Building a superpotential for a sum of two powers, one function at a time

In the continuum in three dimensions, H = −∇² + V(r) (ħ = 1, mass ½), with V(r) = r^(5/2) + 0.2r. Bound the lowest level E with ℓ = 0 and with ℓ = 1 by factorizing H. Errors are relative to the kinetic energy.

Bounds are rounded outwards (lower ones down, upper ones up). Errors come from the printed numbers, unless stated otherwise.

For ℓ = 0 and any φ(r), let A = d/dr − 1/r + φ. On reduced radial functions H = A†A + L, where L = V + φ′ + 2φ/r − φ², so E ≥ inf L (Barta), as A†A ≥ 0. If the solution of Au = 0 has a finite norm and energy, it gives the upper bound ⟨L⟩. Maximizing inf L is a convex problem. Of 34 candidate terms, each step adds the one that does best and can be rounded and proved in interval arithmetic, with near ties going to the shorter formula. A few of the others, picked by rank, are compared with it, using unrounded and uncertified optima. The tables give each step's bounds, L at a few radii, and the time to round and prove the lower bound. Errors are measured from the middle of the node count's interval.

1. Alone, r leaves an error of 5.8%. Using r/√(25 + r²) instead would make it 1.6 times as large, and using r/(25 + r²) instead would make it 2.1 times as large. With φ = 1.2r, L = 3.6 + 0.2r − 1.44r² + r^(5/2) ≥ 3.34, tightest at r ≈ 1.2. Here u = r exp(−0.6r²).
2. Adding r/√(4 + r²) removes 97% of the error. That gain would be 99% as large with r e^(−0.25r²), under 1% with √(2 + r) and under 1% with a constant. With φ = 1.625r − 0.9538r/√(4 + r²), L = 4.875 + 0.2r − 2.640625r² + r^(5/2) − 2.8614/√(4 + r²) + 3.09985r²/√(4 + r²) − 0.90973444r²/(4 + r²) + 0.9538r²/(4 + r²)^(3/2) ≥ 3.4443, tightest at r ≈ 0 and 1.1. Here u = r exp(0.9538√(4 + r²) − 0.8125r²).
3. Adding 1/r removes 30% of the error. That gain would be about as large with r e^(−25r²), 99% with a constant and 82% with r/√(0.04 + r²). With φ = 1.635r − 0.978r/√(4 + r²) + 0.000002/r, L = 0.000001999996/r² + 4.90499346 + 0.2r − 2.673225r² + r^(5/2) − 2.933996088/√(4 + r²) + 3.19806r²/√(4 + r²) − 0.956484r²/(4 + r²) + 0.978r²/(4 + r²)^(3/2) ≥ 3.4453, tightest at r ≈ 0.030 and 0.83.
4. Adding r e^(−0.25r²) removes 56% of the error. That gain would be 84% as large with r e^(−0.2r). With φ = 1.85r − 1.77r/√(4 + r²) + 0.00003/r + 0.1786r e^(−0.25r²), φ′ = 1.85 − 7.08/(4 + r²)^(3/2) − 0.00003/r² + 0.0893(2 − r²)e^(−0.25r²) and L ≥ 3.44658, tightest at r ≈ 0.74 and 1.6.

A validated node count gives 3.44758590 < E < 3.44758592, with a kinetic energy near 1.85.
step | lower | error | upper | error | L(0.2) | L(0.58) | L(0.99) | L(1.5) | L(2) | time
1 | 3.34 | 5.8% | 3.4510 | 0.18% | 3.60 | 3.49 | 3.36 | 3.42 | 3.90 | 8 ms
2 | 3.4443 | 0.18% | 3.4475917 | 0.00031% | 3.4610 | 3.4505 | 3.4444 | 3.4444 | 3.4553 | 50 ms
3 | 3.4453 | 0.12% | 3.4475883 | 0.00013% | 3.4553 | 3.4478 | 3.4460 | 3.4471 | 3.4490 | 0.1 s
4 | 3.44658 | 0.054% | 3.44758636 | 0.000024% | 3.44984 | 3.44722 | 3.44721 | 3.44667 | 3.45250 | 0.1 s

Refitting without one term multiplies the final unrounded error by 16 (r), 4.3 (r/√(4 + r²)), 3.1 (1/r) and 2.2 (r e^(−0.25r²)).

For ℓ = 1, L = V + φ′ + 4φ/r − φ².

1. Alone, r leaves an error of 4.0%. Using r/√(25 + r²) instead would make it 1.8 times as large, and using r/(25 + r²) instead would make it 2.5 times as large. With φ = 1.25r, L = 6.25 + 0.2r − 1.5625r² + r^(5/2) ≥ 5.78, tightest at r ≈ 1.4. Here u = r² exp(−0.625r²).
2. Adding r/√(4 + r²) removes 97% of the error. That gain would be 99.6% as large with r e^(−0.25r²). With φ = 1.61r − 0.8588r/√(4 + r²), L = 8.05 + 0.2r − 2.5921r² + r^(5/2) − 4.294/√(4 + r²) + 2.765336r²/√(4 + r²) − 0.73753744r²/(4 + r²) + 0.8588r²/(4 + r²)^(3/2) ≥ 5.9027, tightest at r ≈ 0 and 1.5. Here u = r² exp(0.8588√(4 + r²) − 0.805r²).
3. Adding r e^(−0.04r²) removes 63% of the error. That gain would be 99% as large with r/√(25 + r²). With φ = 1.69r − 0.73r/√(4 + r²) − 0.1421r e^(−0.04r²), L = 8.45 + 0.2r − 2.8561r² + r^(5/2) − 3.65/√(4 + r²) + 2.4674r²/√(4 + r²) − 0.7105e^(−0.04r²) + 0.491666r²e^(−0.04r²) − 0.5329r²/(4 + r²) − 0.207466r²e^(−0.04r²)/√(4 + r²) − 0.02019241r²e^(−0.08r²) + 0.73r²/(4 + r²)^(3/2) ≥ 5.9055, tightest at r ≈ 1.1.

A validated node count gives 5.90712277 < E < 5.90712278, with a kinetic energy near 3.19.
step | lower | error | upper | error | L(0.4) | L(0.89) | L(1.3) | L(1.8) | L(3) | time
1 | 5.78 | 4.0% | 5.9115 | 0.14% | 6.18 | 5.94 | 5.80 | 5.89 | 8.38 | 7 ms
2 | 5.9027 | 0.14% | 5.907157 | 0.0011% | 5.9159 | 5.9041 | 5.9032 | 5.9053 | 6.276 | 40 ms
3 | 5.9055 | 0.051% | 5.9071241 | 0.000042% | 5.9243 | 5.9066 | 5.9060 | 5.9059 | 5.9932 | 70 ms

At step 3 the dual optimum (uncertified), the lowest-energy distribution that these terms can't rule out, puts probabilities 0.6858 and 0.3142 at r ≈ 1.070 and 1.933. Its ⟨r⟩ ≈ 1.34 and ⟨V⟩ ≈ 2.71 compare with the true 1.33 and 2.71.

These factorizations alone put the excitation energy between 2.4579 and 2.4606.